Order of two Bloch levels at X in a tetragonal lattice with space group P4/mmm

A particle in the infinite continuum has H = −∇² + V, with

V = −0.5 C₁ − 0.6 C₂
C₁ = cos x + cos y
C₂ = cos x cos z + cos y cos z

The coordinates are the phases bᵢ·r of the cell's reciprocal basis, so ∇² = ∂x² + ∂y² + 0.75∂z², with energies in units of ħ²b₁²/2m. Reciprocal vectors G = (h, j, l) have integer entries, and |G|² = h² + j² + 0.75l².

At Bloch vector k = (1/2, 0, 0), sector A is even under (x, y, z) → (−x, y, −z), (x, −y, z) and (x, y, −z). Sector B is even under (x, −y, z), and odd under (−x, y, z) and (−x, y, −z). Bound their lowest levels, E_A and E_B, and Δ = E_B − E_A.

Bounds are rounded outwards (lower ones down, upper ones up). Percentages, and bounds on Δ for this V, come from the printed numbers.

Term by term, V ≥ v = −(0.5×2 + 0.6×2) = −2.2.

Sector A has symmetrized waves of kinetic energy 0.25, 1, 1.25, …, of which ten are needed.

function | kinetic energy t | mean square
f₁ = cos(x/2) | 0.25 | 1/2
f₂ = cos(x/2) cos z | 1 | 1/4
f₃ = cos(x/2) cos y | 1.25 | 1/4
f₄ = cos(x/2) cos y cos z | 2 | 1/8
f₅ = cos(3x/2) | 2.25 | 1/2
f₆ = cos(3x/2) cos z | 3 | 1/4
f₇ = cos(3x/2) cos y | 3.25 | 1/4
f₈ = cos(3x/2) cos y cos z | 4 | 1/8
f₉ = cos(x/2) cos 2y | 4.25 | 1/4
f₁₀ = cos(x/2) cos 2y cos z | 5 | 1/8

C₁f₁ = (1/2) f₁ + f₃ + (1/2) f₅
C₂f₁ = (1/2) f₂ + f₄ + (1/2) f₆
Vf₁ = −0.25 f₁ − 0.3 f₂ − 0.5 f₃ − 0.6 f₄ − 0.25 f₅ − 0.3 f₆
C₁f₃ = (1/2) f₁ + (1/2) f₃ + (1/2) f₇ + (1/2) f₉
C₂f₃ = (1/2) f₂ + (1/2) f₄ + (1/2) f₈ + (1/2) f₁₀
Vf₃ = −0.25 f₁ − 0.3 f₂ − 0.25 f₃ − 0.3 f₄ − 0.25 f₇ − 0.3 f₈ − 0.25 f₉ − 0.3 f₁₀

So f₁ has energy θ = 0.25 − 0.25 = 0, and squared couplings (after normalization) w₂ = 0.3²/2 = 0.045, w₃ = 0.5²/2 = 0.125, w₄ = 0.6²/4 = 0.09, w₅ = 0.25² = 0.0625 and w₆ = 0.3²/2 = 0.045. Orthogonal to f₁ and f₃, H ≥ t + v ≥ 1 − 2.2 = −1.2. So E = −1.31 is a lower bound if the Schur complement of H − E on f₁ and f₃ is nonnegative. Each other function lowers that by at most the product of its couplings over t + v − E, which leaves 1/2 × [[a, b], [b, c]], with
a = 1.31 − 0.045/0.11 − 0.09/1.11 − 0.0625/1.36 − 0.045/2.11 ≥ 0.752
c = 1.155 − 0.045/0.11 − 0.0225/1.11 − 0.03125/2.36 − 0.0225/3.11 − 0.03125/3.36 − 0.0225/4.11 ≥ 0.69
|b| = |−0.25 − 0.045/0.11 − 0.045/1.11| ≤ 0.7
As a > 0 and ac ≥ b², E_A ≥ −1.31. From above, f₁ + u f₃ has energy (−0.5 u + 0.5 u²)/(1 + 0.5 u²), and u = 0.45 gives E_A ≤ −0.11.

Sector B starts at t = 0.25, 1, 1.25, …, of which ten are needed.

function | t | mean square
g₁ = sin(x/2) | 0.25 | 1/2
g₂ = sin(x/2) cos z | 1 | 1/4
g₃ = sin(x/2) cos y | 1.25 | 1/4
g₄ = sin(x/2) cos y cos z | 2 | 1/8
g₅ = sin(3x/2) | 2.25 | 1/2
g₆ = sin(3x/2) cos z | 3 | 1/4
g₇ = sin(3x/2) cos y | 3.25 | 1/4
g₈ = sin(3x/2) cos y cos z | 4 | 1/8
g₉ = sin(x/2) cos 2y | 4.25 | 1/4
g₁₀ = sin(x/2) cos 2y cos z | 5 | 1/8

C₁g₁ = −(1/2) g₁ + g₃ + (1/2) g₅
C₂g₁ = −(1/2) g₂ + g₄ + (1/2) g₆
Vg₁ = 0.25 g₁ + 0.3 g₂ − 0.5 g₃ − 0.6 g₄ − 0.25 g₅ − 0.3 g₆
C₁g₃ = (1/2) g₁ − (1/2) g₃ + (1/2) g₇ + (1/2) g₉
C₂g₃ = (1/2) g₂ − (1/2) g₄ + (1/2) g₈ + (1/2) g₁₀
Vg₃ = −0.25 g₁ − 0.3 g₂ + 0.25 g₃ + 0.3 g₄ − 0.25 g₇ − 0.3 g₈ − 0.25 g₉ − 0.3 g₁₀

Here θ = 0.25 + 0.25 = 0.5, and w₂ = 0.3²/2 = 0.045, w₃ = 0.5²/2 = 0.125, w₄ = 0.6²/4 = 0.09, w₅ = 0.25² = 0.0625 and w₆ = 0.3²/2 = 0.045. Keeping g₁ and g₃, with E = −1.26 below 1 − 2.2:
a = 1.76 − 0.045/0.06 − 0.09/1.06 − 0.0625/1.31 − 0.045/2.06 ≥ 0.855
c = 1.38 − 0.045/0.06 − 0.0225/1.06 − 0.03125/2.31 − 0.0225/3.06 − 0.03125/3.31 − 0.0225/4.06 ≥ 0.572
|b| = |−0.25 + 0.045/0.06 + 0.045/1.06| ≤ 0.543
As a > 0 and ac ≥ b², E_B ≥ −1.26. From above, g₁ + u g₃ has energy (0.5 − 0.5 u + 0.75 u²)/(1 + 0.5 u²), and u = 0.45 gives E_B ≤ 0.39.

So far −1.15 ≤ Δ ≤ 1.7, which leaves the order open. Now let P project on a sector's n functions of least kinetic energy, listed above or not. Ritz's upper bound ignores the rest. Schur's lower bound keeps the couplings to them, but lowers V to −2.2 among them. Aronszajn's lowers W = V + 2.2 ≥ 0 to WP(PWP)⁻¹PW, and also bounds the second level, which Temple's inequality needs.

sector | n | Ritz (upper) | Schur | Aronszajn | Temple | (upper − best lower)/splitting | time
A | 1 | 0.00 | −1.27 | −1.22 | no bound | 177% | 19 ms
A | 3 | −0.20 | −0.77 | −0.65 | −2.58 | 65% | 15 ms
A | 8 | −0.372 | −0.413 | −0.407 | −0.472 | 5.1% | 15 ms
A | 19 | −0.39542 | −0.39637 | −0.39631 | −0.40092 | 0.13% | 17 ms
A | 44 | −0.3961470 | −0.3961487 | −0.3961486 | −0.3961676 | 0.00023% | 25 ms
B | 1 | 0.50 | −1.24 | −1.21 | no bound | 248% | 24 ms
B | 3 | 0.38 | −0.41 | −0.30 | no bound | 99% | 16 ms
B | 8 | 0.306 | 0.277 | 0.281 | 0.225 | 3.6% | 21 ms
B | 19 | 0.29421 | 0.29369 | 0.29372 | 0.28987 | 0.071% | 16 ms
B | 44 | 0.2938358 | 0.2938345 | 0.2938345 | 0.2938128 | 0.00019% | 26 ms

Hence 0.6899815 ≤ Δ ≤ 0.6899844, and A is lower. Among all the levels at this k (uncertified), E_A is band 1 and E_B is band 2.

First-order perturbation theory gives Δ = 0.5. Second order gives 0 − 0.045/0.75 − 0.125/1 − 0.09/1.75 − 0.0625/2 − 0.045/2.75 ≈ −0.284 for A, which is provably too high, by about 16% of |Δ|. For B it gives 0.5 − 0.045/0.75 − 0.125/1 − 0.09/1.75 − 0.0625/2 − 0.045/2.75 ≈ 0.216, which is provably too low, by about 11% of |Δ|.

With λV in place of V, second order predicts Δ ≈ 0.5 λ.

λ | predicted | certified Δ
−1 | −0.500 | [−0.690, −0.689]
0.25 | 0.125 | [0.129, 0.130]
0.5 | 0.250 | [0.282, 0.283]
1 | 0.500 | [0.689, 0.690]
2 | 1.00 | [1.53, 1.54]
4 | 2.00 | [2.53, 2.54]